Two unequal rooms joined by one door

The hard box 0 < x < 9, 0 < y < 7 has a thin hard wall at x = 5, open for 1 < y < 5. Bound the lowest levels of the continuum −∇².

Bounds, including those on the lowest level's shift, are rounded outwards (lower ones down, upper ones up). Gaps, percentages and the shift come from the printed numbers.

Without the wall, the first levels are 130π²/3969 = 0.3233 and 277π²/3969 = 0.6888. With the door shut, the first is 74π²/1225 = 0.5962. At energy E, the mode sin qy with q = mπ/7 has κ = √(q² − E), and with unit value at the wall and zero at both ends, its slope drops there by D = κ(coth 5κ + coth 4κ).

Weinstein's method lowers the levels by relaxing ψ = 0 on the wall to the single condition ∫gψ dy = 0. Take g = 1 on (0, 0.75), 9 on (0.75, 1), 12 on (5, 5.25) and 2 on (5.25, 7), so that G = ∫g sin qy dy = [1 + 8 cos(3q/4) − 9 cos(q) + 12 cos(5q) − 10 cos(21q/4) − 2 cos(7q)]/q. At E = 0.41:

m | κ | D | G | G²/D ≤
1 | 0.45671i | −0.5143 | 4.527 | −39.84
2 | 0.6290 | 1.269 | −3.372 | 8.97
3 | 1.1844 | 2.369 | 6.680 | 18.84
4 | 1.677 | 3.354 | 1.098 | 0.36
5 | 2.1507 | 4.301 | 1.477 | 0.51
6 | 2.6156 | 5.231 | 4.129 | 3.26
7 | 3.0756 | 6.151 | 0.450 | 0.04
8 | 3.533 | 7.066 | −0.729 | 0.08
9 | 3.988 | 7.976 | 2.576 | 0.84
10 | 4.442 | 8.884 | −3.923 | 1.74

The later terms add at most 4.98, for a total of at most −0.22. A negative total means that the constraint removes the one level below E, so λ₁ ≥ 0.41. From above, let ψ solve −∇²ψ = Eψ in each room. Across the door it is piecewise linear, with 0 at the ends and 3 at 1.5, 6 at 3 and 4 at 4.5. Its transform is F = [−6 sin(q) + 4 sin(3q/2) + 10/3 sin(3q) + 20/3 sin(9q/2) − 8 sin(5q)]/q². At E = 0.425:

m | κ | D | F | F²D ≤
1 | 0.47284i | −0.6375 | 14.359 | −131.4
2 | 0.6170 | 1.246 | 4.024 | 20.2
3 | 1.178 | 2.356 | −5.410 | 69.0
4 | 1.6726 | 3.345 | −1.146 | 4.4
5 | 2.147 | 4.294 | −0.098 | 0.1
6 | 2.6127 | 5.225 | −1.604 | 13.5
7 | 3.073 | 6.146 | 0.270 | 0.5
8 | 3.5307 | 7.061 | −0.032 | 0.1
9 | 3.986 | 7.972 | −0.588 | 2.8
10 | 4.4404 | 8.881 | 1.001 | 8.9

The later terms add at most 11.5, for a total of at most −0.4. This has the sign of ∫|∇ψ|² − Eψ², so λ₁ ≤ 0.425. With several functions of each kind the sums become matrices, whose negative eigenvalues count the levels. The first row below starts afresh, with a constant g on each piece of wall and a single hat function in each door, and later rows subdivide these, most finely near the wall's tips.

functions g, ψ | λ₁ | λ₂ | λ₃ | λ₄ | λ₁'s gap/shift | time
2, 1 | 0.389 to 0.452 | 0.696 to 0.710 | 1.097 to 1.184 | 1.309 to 1.340 | 35% | 80 ms
7, 5 | 0.4123 to 0.4215 | 0.7006 to 0.7025 | 1.120 to 1.135 | 1.315 to 1.321 | 5.1% | 0.1 s
13, 11 | 0.4150 to 0.4172 | 0.7011 to 0.7016 | 1.123 to 1.127 | 1.316 to 1.318 | 1.2% | 0.2 s
27, 21 | 0.41586 to 0.41608 | 0.7012 to 0.7014 | 1.124 to 1.125 | 1.316 to 1.317 | 0.12% | 0.3 s

The shift of λ₁ from the shut room is 0.1801 to 0.1804, and the table divides by the first. That is 66% of what removing the wall would give, with 57% of it open.